Moment hierarchy for a compass-type model on a four-coordinated tetragonal net, K = (−1, −1)

Spins 1/2 with Pauli matrices σ = (X, Y, Z) sit on an infinite four-coordinated tetragonal net. Its 3D cell has eight sites (A1 to A8), and A4(0,1,−2) is A4 shifted by (0,1,−2) cells. Each cell's 16 bonds form two symmetry classes:
class 1, K₁ = −1: x-bonds A1–A4(0,1,−2), A1–A8(0,0,1), A2–A3, A2–A7(1,0,−2), A3–A6(1,0,2), A4–A5, A5–A8(0,−1,−1), A6–A7 (making chains)
class 2, K₂ = −1: y-bonds A1–A2(0,0,1), A3–A4(0,0,−1), A5–A6(0,0,1), A7–A8; z-bonds A1–A2, A3–A4, A5–A6, A7–A8(0,0,1) (making chains)
H = Σ K σᵞᵢσᵞⱼ counts each bond once. Here γ is the bond's own axis. Bound the ground-state energy per site, e.

Bounds and proved ranges are rounded outwards (lower ends down, upper ends up), and a tiny safety margin can shift even round values. Gaps and percentages come from the printed numbers.

Let k₁, k₂ be the means of ⟨σᵞσᵞ⟩ over each class. Then e = −k₁ − k₂. A symmetry that permutes the bonds' axes permutes X, Y and Z with them, by a rotation that includes time reversal if the permutation is odd. Squares give a first bound. Products are symmetrized, so that anticommuting strings cancel, and a string outside H is bounded by ±1.
Call A1 site 0 and A8(0,0,1), A4(0,1,−2), A2(0,0,1), A2 sites 1 to 4, with T₁ = X₀X₁+X₀X₂ and T₂ = Y₀Y₃+Z₀Z₄. For V = −2.4 + T₁ + T₂,
  0 ≤ V² = 5.76 − 4.8 T₁ − 4.8 T₂ + T₁² + 2T₁T₂ + T₂².
On average T₁ = 2k₁, T₂ = 2k₂, T₁² ≤ 4, T₁T₂ = 0 and T₂² = 2, so −9.6 k₁ − 9.6 k₂ ≥ −11.76.
Multiplying by 5/48 gives e ≥ −1.2250.

Any state bounds e from above. These repeat a unit along the given cell vectors, perhaps with commuting or disjoint gates on top, so that interval arithmetic can evaluate them on the infinite lattice.
optimized unit | repeated by | e ≤
eight unentangled spins | (1,0,0) (0,1,0) (0,0,1) | −1 + 10⁻⁶
eight spins with 16 commuting gates exp(−iθSᶻSᶻ), one a bond, in local axes | (1,0,0) (0,1,0) (0,0,1) | −1.1211
one 16-site cluster | (1,0,1) (0,1,1) (0,0,2) | −1.0928
one 16-site cluster joined by four 4-site gates | (1,0,1) (0,1,1) (0,0,2) | −1.1236

The matrix ⟨P†Q⟩ over any list of operators is positive semidefinite in every state. A ground state averaged over symmetries keeps its energy, so entries can be equated under translations and 16 point operations, and many vanish or coincide by spin symmetries and time reversal. Optimizing over the remaining entries, or moments, is a semidefinite program, whose dual certificate is verified in interval arithmetic. The list is centred on A1, with 1 included, and reach is the sum of an operator's sites' distances from the centre, in bonds. For example, with A1, A8(0,0,1), A2(0,0,1), A2 as sites 0 to 3, the matrix's real part includes
P \ Q | X₀ | X₁ | iY₀Z₃ | iZ₀Y₂
X₀ | 1 | k₁ | −k₂ | k₂
X₁ | k₁ | 1 | 0 | 0
iY₀Z₃ | −k₂ | 0 | 1 | 0
iZ₀Y₂ | k₂ | 0 | 0 | 1

rung | operators added (how many) | moments | e ≥ | relative gap to −1.1236 | uncertified k₁, k₂ | seconds
1 | X, Y, Z to reach 1 (15); H's own bond strings to reach 1 (4) | 3 | −1.2248 | 9.0% | 0.82, 0.41 | <0.1
2 | X, Y, Z to reach 5 (699); H's own bond strings to reach 7 (136) | 789 | −1.2248 | 9.0% | 0.82, 0.41 | 0.9
3 | other Pauli strings on bonds to reach 9 (2464) | 849 | −1.1565 | 2.9% | 0.84, 0.31 | 0.9
4 | products of spins two steps apart to reach 4 (648) | 1169 | −1.1544 | 2.7% | 0.84, 0.32 | 1
5 | three-spin products to reach 5 (810) | 1343 | −1.1319 | 0.74% | 0.86, 0.28 | 2
6 | H's own bond strings to reach 9 (308); products of spins two steps apart to reach 6 (2034); three-spin products to reach 8 (2916) | 4244 | −1.1306 | 0.62% | 0.86, 0.27 | 52
Three-spin products live on connected triples.

Starting from rung 5's −1.1319, each group of operators is either dropped or extended by one shell, and the extensions' gains were used to choose rung 6:
operators | e ≥ if dropped | next reach (how many) | moments | e ≥ if extended
X, Y, Z | −1.1322 | not run | – | –
H's own bond strings | −1.1341 | 9 (308) | 2589 | −1.1314
other Pauli strings on bonds | −1.1322 | not run | – | –
products of spins two steps apart | −1.1331 | 6 (2034) | 1698 | −1.1315
three-spin products | −1.1544 | 6 (1782) | 2071 | −1.1312
Dropping three-spin products costs most, 0.0225 or 271% of that rung's gap. Of the extensions that were run, that of three-spin products gains most, 0.0007 or 8.4% of that rung's gap. Adding other Pauli strings on bonds gained 0.0683 at first, but only 0.0003 of that is lost by dropping them now.

Rung 6 raises the −1.2250 worked out above to −1.1306, with a separate certificate that isn't printed. So −1.1306 ≤ e ≤ −1.1236, which is 0.1236 to 0.1306 below the unentangled state's −1. Diagonalizing 16 sites with periods (1,0,0) (0,1,0) (0,0,2) gives an uncertified −1.1360, which the lower bound rules out for the infinite lattice. Minimizing and maximizing a mean under rung 5 and e ≤ −1.1236 bounds it too.
symmetry-averaged mean | rung 6, uncertified | best trial state | proved range
k₁ | 0.859 | 0.879 | 0.775 to 0.920
k₂ | 0.271 | 0.244 | 0.204 to 0.348

At other values of K₂, rung 5 and a state with commuting gates, its repeating unit and angles chosen afresh for each row, give these bounds, beside the rung's uncertified means:
K₂ | e ≥ | e ≤ | relative gap | k₁ | k₂
−1.75 | −1.4212 | −1.3473 | 5.5% | 0.58 | 0.48
−1.5 | −1.3080 | −1.2618 | 3.7% | 0.67 | 0.42
−1.25 | −1.2107 | −1.1858 | 2.1% | 0.77 | 0.35
−0.75 | −1.0726 | −1.0690 | 0.34% | 0.92 | 0.20
−0.5 | −1.0318 | −1.0310 | 0.078% | 0.97 | 0.13
0 | −1.0001 | −0.9999 | 0.020% | 1.00 | 0.00